Three strictly correlated electrons in a row of two model atoms

On a continuous line, the density ρ is a sum of normalized peaks, with weights 1.1 for exp(−|x|) and 1.9 for exp(−|x − 3|). Pairs at distance d repel with w = 1/d. V is the least mean repulsion of any plan, a joint distribution of the three positions with density ρ.

Bounds on the repulsion are rounded outwards (lower ones down, upper ones up), but the terms of a sum to the nearest. Gaps come from the printed numbers.

Let N(x) be the mean number to the left of x. For falling, convex w, Seidl's plan is optimal (Colombo, De Pascale and Di Marino): draw t uniformly from (0, 1), and put the electrons where N(x) = t, t + 1 and t + 2. It keeps the count in every interval as steady as whole numbers allow. Here the electrons' territories meet at x = 0.92 and 2.98.

To bound its energy, cut t into K equal slices. Since w is convex, a pair's mean repulsion in a slice is at least w at its mean distance (Jensen), and at most the chord of w there, drawn across all distances that the positions' ranges allow (w at the least, if they are unbounded). For K = 5, with the chords from unrounded positions:
t | ranges of the positions | mean positions | repulsion ≥ | ≤
0 to 0.2 | −∞ to −1.09, 0.92 to 1.53, 2.98 to 3.20 | −2.094, 1.227, 3.085 | 0.3011 + 0.1931 + 0.5382 ≥ 1.032 | 1.309
0.2 to 0.4 | −1.09 to −0.40, 1.53 to 2.06, 3.20 to 3.49 | −0.708, 1.807, 3.337 | 0.3976 + 0.2472 + 0.6536 ≥ 1.298 | 1.375
0.4 to 0.6 | −0.40 to 0.00, 2.06 to 2.45, 3.49 to 3.89 | −0.185, 2.263, 3.677 | 0.4085 + 0.2589 + 0.7072 ≥ 1.374 | 1.448
0.6 to 0.8 | 0.00 to 0.40, 2.45 to 2.74, 3.89 to 4.59 | 0.19, 2.60, 4.20 | 0.4149 + 0.2494 + 0.6250 ≥ 1.289 | 1.365
0.8 to 1 | 0.40 to 0.92, 2.74 to 2.98, 4.59 to ∞ | 0.647, 2.864, 5.587 | 0.4511 + 0.2024 + 0.3672 ≥ 1.020 | 1.359

Averaging over the slices, with the last upper bound standing for V in gap/V:
K | V ≥ | V ≤ | gap/V | time
1 | 1.16 | no bound | – | <0.01 s
2 | 1.17 | 2.24 | 88% | <0.01 s
5 | 1.2026 | 1.3712 | 14% | 0.02 s
20 | 1.2143 | 1.2301 | 1.3% | 0.06 s
100 | 1.21577 | 1.21715 | 0.11% | 0.3 s
500 | 1.215912 | 1.216064 | 0.012% | 1 s

The dual certificate is the Kantorovich potential u, whose slope at x is the leftward force from the other electrons when one is at x. With u(−∞) = 0, uncertified and from unrounded positions:
x | ρ | N(x) | the others | u′ | u
−4 | 0.011 | 0.011 | 1.0, 3.0 | 0.06 | 0.35
−3 | 0.030 | 0.030 | 1.0, 3.0 | 0.09 | 0.42
−2 | 0.081 | 0.081 | 1.2, 3.1 | 0.14 | 0.53
−1 | 0.22 | 0.220 | 1.6, 3.2 | 0.21 | 0.70
0 | 0.60 | 0.597 | 2.4, 3.9 | 0.23 | 0.93
1 | 0.33 | 1.026 | −3.1, 3.0 | 0.19 | 1.17
2 | 0.42 | 1.375 | −0.5, 3.4 | 0.31 | 1.39
3 | 0.98 | 2.023 | −3.3, 1.0 | −0.27 | 1.60
4 | 0.36 | 2.640 | 0.1, 2.5 | −0.52 | 1.10
5 | 0.13 | 2.868 | 0.6, 2.8 | −0.26 | 0.72
6 | 0.049 | 2.951 | 0.8, 2.9 | −0.14 | 0.52
7 | 0.018 | 2.982 | 0.9, 3.0 | −0.09 | 0.41

Moving the peaks, with their shapes fixed (K = 200):
centres | V ≥ | V ≤
0, 1.5 | 1.66383 | 1.66444
0, 2.25 | 1.40929 | 1.40986
0, 4.5 | 0.97425 | 0.97471
0, 6 | 0.84412 | 0.84455